Moment hierarchy for the spin-1 Heisenberg model on a modulated body-centred cubic lattice, J = (0.5, 0.6, −1, 0.8)

Spins 1 sit on an infinite body-centred cubic lattice with a periodic pattern of couplings. Its 3D cell has four sites (A1 to A4), and A2(−1,0,0) is A2 shifted by (−1,0,0) cells. Each cell's 16 bonds form four symmetry classes:
class 1, J₁ = 0.5: A1–A2, A1–A2(−1,0,0), A3–A4, A3–A4(1,0,0) (making chains)
class 2, J₂ = 0.6: A1–A2(0,−1,0), A1–A2(−1,−1,0), A3–A4(0,−1,0), A3–A4(1,−1,0) (making chains)
class 3, J₃ = −1: A1–A3, A1–A3(−1,0,0), A2–A4, A2–A4(1,0,0) (making chains)
class 4, J₄ = 0.8: A1–A4(0,0,1), A1–A4(−1,0,1), A2–A3(0,1,1), A2–A3(−1,1,1) (making chains)
H = Σ J Sᵢ·Sⱼ counts each bond once, with ħ = 1. Bound the ground-state energy per site, e.

Bounds and proved ranges are rounded outwards (lower ends down, upper ends up), and a tiny safety margin can shift even round values. Gaps and percentages come from the printed numbers.

Let c₁, c₂, c₃, c₄ be the means of ⟨S·S⟩ over each class. Then e = 0.5 c₁ + 0.6 c₂ − c₃ + 0.8 c₄. Adding angular momenta shows −c₃ ≥ −1 on a bond, 2c₁ + 2c₄ ≥ −5 on a four-arm star (A1, A2, A2(−1,0,0), A4(0,0,1), A4(−1,0,1)), 2c₂ + 2c₄ ≥ −5 on a four-arm star (A1, A2(0,−1,0), A4(0,0,1), A2(−1,−1,0), A4(−1,0,1)) and 2c₁ + 2c₂ + 2c₄ ≥ −7 on a six-arm star (A1, A2, A2(−1,0,0), A2(0,−1,0), A4(0,0,1), A2(−1,−1,0), A4(−1,0,1)). Multiplying by 1, 0.1, 0.15 and 0.15 and summing gives e ≥ −3.3000.

Any state bounds e from above. These repeat a unit along the given cell vectors, perhaps with commuting or disjoint gates on top, so that interval arithmetic can evaluate them on the infinite lattice.
optimized unit | repeated by | e ≤
four unentangled spins | (1,0,0) (0,1,0) (0,0,1) | −2.9 + 10⁻⁶
four spins with 16 commuting gates exp(−iθSᶻSᶻ), one a bond, in local axes | (1,0,0) (0,1,0) (0,0,1) | −3.0122
two 10-site clusters | (2,−1,0) (1,1,−1) (0,1,1) | −2.9708
two 10-site clusters joined by six 3-site and one 2-site gate | (2,1,0) (2,−1,−1) (1,0,1) | −2.9966

The matrix ⟨P†Q⟩ over any list of operators is positive semidefinite in every state. A ground state averaged over symmetries keeps its energy, so entries can be equated under translations and 8 point operations, and many vanish or coincide by spin symmetries and time reversal. Optimizing over the remaining entries, or moments, is a semidefinite program, whose dual certificate is verified in interval arithmetic. The list is centred on A1, with 1 included, and reach is the sum of an operator's sites' distances from the centre, in bonds. For example, with A1, A2, A2(0,−1,0) as sites 0 to 2, the matrix's real part, summed over components, includes
P \ Q | S₀ | S₁ | S₂ | iS₀×S₁ | iS₀×S₂
S₀ | 2 | c₁ | c₂ | −c₁ | −c₂
S₁ | c₁ | 2 | ⟨S₁·S₂⟩ | c₁ | 0
S₂ | c₂ | ⟨S₁·S₂⟩ | 2 | 0 | c₂
iS₀×S₁ | −c₁ | c₁ | 0 | 4 − c₁ − ⟨(S₀·S₁)²⟩ | 2⟨S₁·S₂⟩ − Re⟨(S₀·S₁)(S₀·S₂)⟩
iS₀×S₂ | −c₂ | 0 | c₂ | 2⟨S₁·S₂⟩ − Re⟨(S₀·S₁)(S₀·S₂)⟩ | 4 − c₂ − ⟨(S₀·S₂)²⟩

rung | operators added (how many) | moments | e ≥ | relative gap to −3.0122 | uncertified c₁, c₂, c₃, c₄ | seconds
1 | Sᵢ to reach 1 (9) | 15 | −5.8001 | 93% | −2.00, −2.00, 2.00, −2.00 | <0.1
2 | Sᵢ·Sⱼ on bonds to reach 3 (64) | 362 | −5.8001 | 93% | −2.00, −2.00, 2.00, −2.00 | 0.1
3 | Sᵢ×Sⱼ on bonds to reach 1 (8) | 362 | −3.3353 | 11% | −1.17, −1.21, 1.00, −1.28 | 0.2
4 | rank-2 SᵢSⱼ on bonds to reach 1 (8) | 362 | −3.3353 | 11% | −1.17, −1.21, 1.00, −1.28 | 0.2
5 | three-spin products to reach 2 (112) | 1334 | −3.2060 | 6.4% | −1.11, −1.14, 1.00, −1.21 | 2
6 | Sᵢ to reach 2 (35); Sᵢ·Sⱼ on bonds to reach 5 (216); Sᵢ×Sⱼ on bonds to reach 3 (64); rank-2 SᵢSⱼ on bonds to reach 3 (64) | 3481 | −3.0949 | 2.7% | −1.08, −1.11, 0.97, −1.15 | 18
Rank 2 is the symmetric traceless part of the tensor product, and pairs two steps apart get all three products. Three-spin products live on connected triples, as Sᵢ(Sⱼ·Sₖ) and Sᵢ·(Sⱼ×Sₖ). The levels of a six-arm star require 2c₁ + 2c₂ + 2c₄ ≥ −7, but rungs 1, 2, 3 and 4 have −12.00, −12.00, −7.32 and −7.32. Rung 5 has −6.92.

Starting from rung 5's −3.2060, each group of operators is either dropped or extended by one shell, and the extensions' gains were used to choose rung 6:
operators | e ≥ if dropped | next reach (how many) | moments | e ≥ if extended
Sᵢ | −3.3051 | 2 (35) | 1978 | −3.1331
Sᵢ·Sⱼ on bonds | −3.2372 | 5 (216) | 2389 | −3.2021
Sᵢ×Sⱼ on bonds | −3.5533 | 3 (64) | 1782 | −3.1237
rank-2 SᵢSⱼ on bonds | −3.2060 | 3 (64) | 1782 | −3.2060
products of spins two steps apart | absent | 2 (162) | 2971 | −3.1065
three-spin products | −3.3353 | not run | – | –
Dropping Sᵢ×Sⱼ on bonds costs most, 0.3473 or 179% of that rung's gap. Of the extensions that were run, that of products of spins two steps apart gains most, 0.0995 or 51% of that rung's gap.

Rung 6 raises the −3.3000 worked out above to −3.0949, with a separate certificate that isn't printed. So −3.0949 ≤ e ≤ −3.0122, which is 0.1122 to 0.1949 below the unentangled state's −2.9. Quantum Monte Carlo on 1152 sites at temperature 1/20 gives an uncertified −3.0355 ± 0.0009, 72% of the way from the lower bound to the upper. Minimizing and maximizing a mean under rung 5 and e ≤ −3.0122 bounds it too.
symmetry-averaged mean | rung 6, uncertified | best trial state | proved range
c₁ | −1.082 | −1.049 | −1.352 to −0.668
c₂ | −1.107 | −1.068 | −1.370 to −0.739
c₃ | 0.968 | 0.961 | not run
c₄ | −1.152 | −1.108 | −1.410 to −0.838
S·S on A1–A4 (2 steps) | −1.022 | not run | −1.529 to −0.397
S·S on A1–A1(1,0,0) (2 steps) | 0.990 | not run | ≥ 0.656
S·S on A1–A1(0,0,1) (3 steps) | 0.983 | not run | not run
S·S on A1–A2(1,0,0) (3 steps) | −1.011 | not run | not run
S·S on A1–A2(0,0,−1) (4 steps) | −1.106 | not run | not run

At other values of J₂, rung 5 and a state with commuting gates, its repeating unit and angles chosen afresh for each row, give these bounds, beside the rung's uncertified means:
J₂ | e ≥ | e ≤ | relative gap | c₁ | c₂ | c₃ | c₄ | S·S on A1–A4
0 | −2.5769 | −2.4026 | 7.3% | −1.15 | −0.90 | 0.99 | −1.27 | −1.18
0.2 | −2.7703 | −2.5980 | 6.6% | −1.14 | −1.02 | 0.99 | −1.26 | −1.16
0.4 | −2.9822 | −2.8017 | 6.4% | −1.13 | −1.09 | 0.99 | −1.24 | −1.15
0.8 | −3.4394 | −3.2285 | 6.5% | −1.09 | −1.19 | 1.00 | −1.18 | −1.15
1 | −3.6801 | −3.4497 | 6.7% | −1.07 | −1.22 | 0.99 | −1.16 | −1.14
1.4 | −4.1782 | −3.9036 | 7.0% | −1.04 | −1.27 | 0.99 | −1.13 | −1.14